Excited levels of a Martin-type power law for charmonium, bounded by tangent power laws

In the continuum in three dimensions, H = −0.625∇² + V(r), in GeV and GeV⁻¹, for two quarks of mass 1.6, with V(r) = 7r^(1/10) − 8. A level (n,ℓ) has n radial nodes and angular momentum ℓ. Bound (0,5), (1,4), (2,2), (0,6), (2,3), (4,0), (6,0), (0,12) and (8,1), with errors relative to each level's kinetic energy.

Bounds are rounded outwards (lower ones down, upper ones up). Errors and gaps come from the printed numbers.

Here V′ = 0.7/r^(9/10) is positive, and V″ = −0.63/r^(19/10). If V is a convex function of h(r), each tangent c + a h lies below V and bounds every level from below, by min–max. Concavity gives upper bounds. Any contact radius t is valid. The tables round the best t, and give the tangent's a and c, the level in the potential a h, and the bound that results. Errors are measured from the middle of the node count's intervals, in the last table.

For h = −1/r, rV″ + 2V′ = 0.77/r^(9/10) is positive, so V is convex in h. Then a = 0.7t^(11/10) and c = 7.7t^(1/10) − 8. The Coulomb levels give E ≥ c − 0.4a²/N², with N = n + ℓ + 1. This is best where t³V′ = 0.7t^(21/10) equals 1.25N².
level | N | t | a | c | level of a h | lower | error
(0,5) | 6 | 7.3 | 6.234 | 1.3934 | −0.4318 | 0.961 | 7.6%
(1,4) | 6 | 7.3 | 6.234 | 1.3934 | −0.4318 | 0.961 | 22%
(2,2) | 5 | 6.1 | 5.116 | 1.2262 | −0.4188 | 0.807 | 44%
(0,6) | 7 | 8.4 | 7.275 | 1.5262 | −0.4320 | 1.094 | 6.4%
(2,3) | 6 | 7.3 | 6.234 | 1.3934 | −0.4318 | 0.961 | 37%
(4,0) | 5 | 6.1 | 5.116 | 1.2262 | −0.4188 | 0.807 | 78%
(6,0) | 7 | 8.4 | 7.275 | 1.5262 | −0.4320 | 1.094 | 80%
(0,12) | 13 | 15.2 | 13.968 | 2.1082 | −0.4618 | 1.646 | 3.5%
(8,1) | 10 | 11.8 | 10.572 | 1.8555 | −0.4471 | 1.408 | 74%

For h = r², rV″ − V′ = −1.33/r^(9/10) is negative, so V is concave in h. Then a = 0.35/t^(19/10) and c = 6.65t^(1/10) − 8. The oscillator gives E ≤ c + M√(0.625a), with M = 4n + 2ℓ + 3. This is best where t³V′ = 0.7t^(21/10) equals 0.3125M².
level | M | t | a | c | level of a h | upper | error
(0,5) | 13 | 7.8 | 0.0070646 | 0.1664 | 0.8638 | 1.031 | 8.8%
(1,4) | 15 | 9 | 0.005383 | 0.2841 | 0.8700 | 1.155 | 23%
(2,2) | 15 | 9 | 0.005383 | 0.2841 | 0.8700 | 1.155 | 37%
(0,6) | 15 | 9 | 0.005383 | 0.2841 | 0.8700 | 1.155 | 7.6%
(2,3) | 17 | 10.1 | 0.0043237 | 0.3802 | 0.8837 | 1.264 | 33%
(4,0) | 19 | 11.2 | 0.003553 | 0.4673 | 0.8953 | 1.363 | 50%
(6,0) | 27 | 15.7 | 0.0018701 | 0.7581 | 0.9231 | 1.682 | 50%
(0,12) | 27 | 15.7 | 0.0018701 | 0.7581 | 0.9231 | 1.682 | 4.3%
(8,1) | 37 | 21 | 0.001076 | 1.0166 | 0.9595 | 1.977 | 49%

For h = ln r, rV″ + V′ = 0.07/r^(9/10) is positive, so V is convex in h. Then a = 0.7t^(1/10) and c = −8 + 7t^(1/10) − 0.7t^(1/10) ln(t). By scaling, E ≥ c + a[ε − ½ ln(1.6a)], where ε is a node-count bound for −∇² + ln r.
level | ε | t | a | c | level of a h | lower | error
(0,5) | 2.6726 | 7.5 | 0.856257 | −1.16270 | 2.15365 | 0.9909 | 0.58%
(1,4) | 2.7415 | 8 | 0.861801 | −1.17405 | 2.22419 | 1.0501 | 1.6%
(2,2) | 2.6624 | 7.4 | 0.85511 | −1.1604 | 2.1426 | 0.982 | 3.0%
(0,6) | 2.8219 | 8.6 | 0.8680563 | −1.1872879 | 2.3069877 | 1.1196 | 0.51%
(2,3) | 2.8104 | 8.6 | 0.86806 | −1.1873 | 2.2970 | 1.109 | 2.7%
(4,0) | 2.8299 | 8.7 | 0.86906 | −1.1895 | 2.3161 | 1.126 | 4.7%
(6,0) | 3.1791 | 12.2 | 0.89895 | −1.2592 | 2.6945 | 1.435 | 4.7%
(0,12) | 3.4274 | 15.4 | 0.920132 | −1.31466 | 2.97572 | 1.6610 | 0.28%
(8,1) | 3.5023 | 16.5 | 0.92650 | −1.3323 | 3.0625 | 1.730 | 4.4%

For h = √r, rV″ + V′/2 = −0.28/r^(9/10) is negative, so V is concave in h. Then a = 1.4/t^(2/5) and c = 5.6t^(1/10) − 8. By scaling, E ≤ c + 0.625ε(1.6a)^(4/5), where ε is a node-count bound for −∇² + √r.
level | ε | t | a | c | level of a h | upper | error
(0,5) | 3.4425 | 7.6 | 0.622017 | −1.14086 | 2.14334 | 1.0025 | 2.1%
(1,4) | 3.5728 | 8.3 | 0.60048 | −1.0802 | 2.1626 | 1.083 | 6.0%
(2,2) | 3.5025 | 7.9 | 0.61246 | −1.1143 | 2.1539 | 1.040 | 11%
(0,6) | 3.6516 | 8.7 | 0.589278 | −1.04752 | 2.17729 | 1.1298 | 1.8%
(2,3) | 3.7028 | 9 | 0.58134 | −1.0239 | 2.1840 | 1.161 | 9.3%
(4,0) | 3.7934 | 9.6 | 0.56653 | −0.9787 | 2.1917 | 1.213 | 15%
(6,0) | 4.3647 | 13.4 | 0.49578 | −0.7406 | 2.2665 | 1.526 | 16%
(0,12) | 4.6426 | 15.5 | 0.467730 | −0.63418 | 2.30109 | 1.6670 | 1.0%
(8,1) | 4.958 | 18.1 | 0.439599 | −0.5191 | 2.3384 | 1.820 | 15%

A validated node count gives the true levels. They are shown with the gap between the best bounds above and the uncertified kinetic energy and mean radius:
level | E between | envelope gap | ⟨T⟩ | ⟨r⟩
(0,5) | 0.99339 and 0.99340 | 2.7% | 0.428 | 7.71
(1,4) | 1.05709 and 1.05710 | 7.6% | 0.431 | 8.60
(2,2) | 0.9948 and 0.9949 | 14% | 0.428 | 8.36
(0,6) | 1.12182 and 1.12183 | 2.4% | 0.434 | 8.85
(2,3) | 1.1207 and 1.1208 | 12% | 0.434 | 9.49
(4,0) | 1.1463 and 1.1464 | 20% | 0.436 | 10.2
(6,0) | 1.4560 and 1.4561 | 20% | 0.450 | 14.2
(0,12) | 1.66229 and 1.66230 | 1.3% | 0.460 | 15.6
(8,1) | 1.7504 and 1.7505 | 19% | 0.464 | 19.2

Of the eight steps between these levels in order of energy, the envelopes prove (2,2) < (1,4), (1,4) < (2,3), (4,0) < (6,0), (6,0) < (0,12) and (0,12) < (8,1). Convexity in −1/r itself (Baumgartner–Grosse–Martin) puts (1,4) above (0,5) and (2,3) above (1,4), in fact by 0.064 and 0.064. Concavity in r² puts (2,2) below (1,4) and (1,4) below (0,6), in fact by 0.062 and 0.065.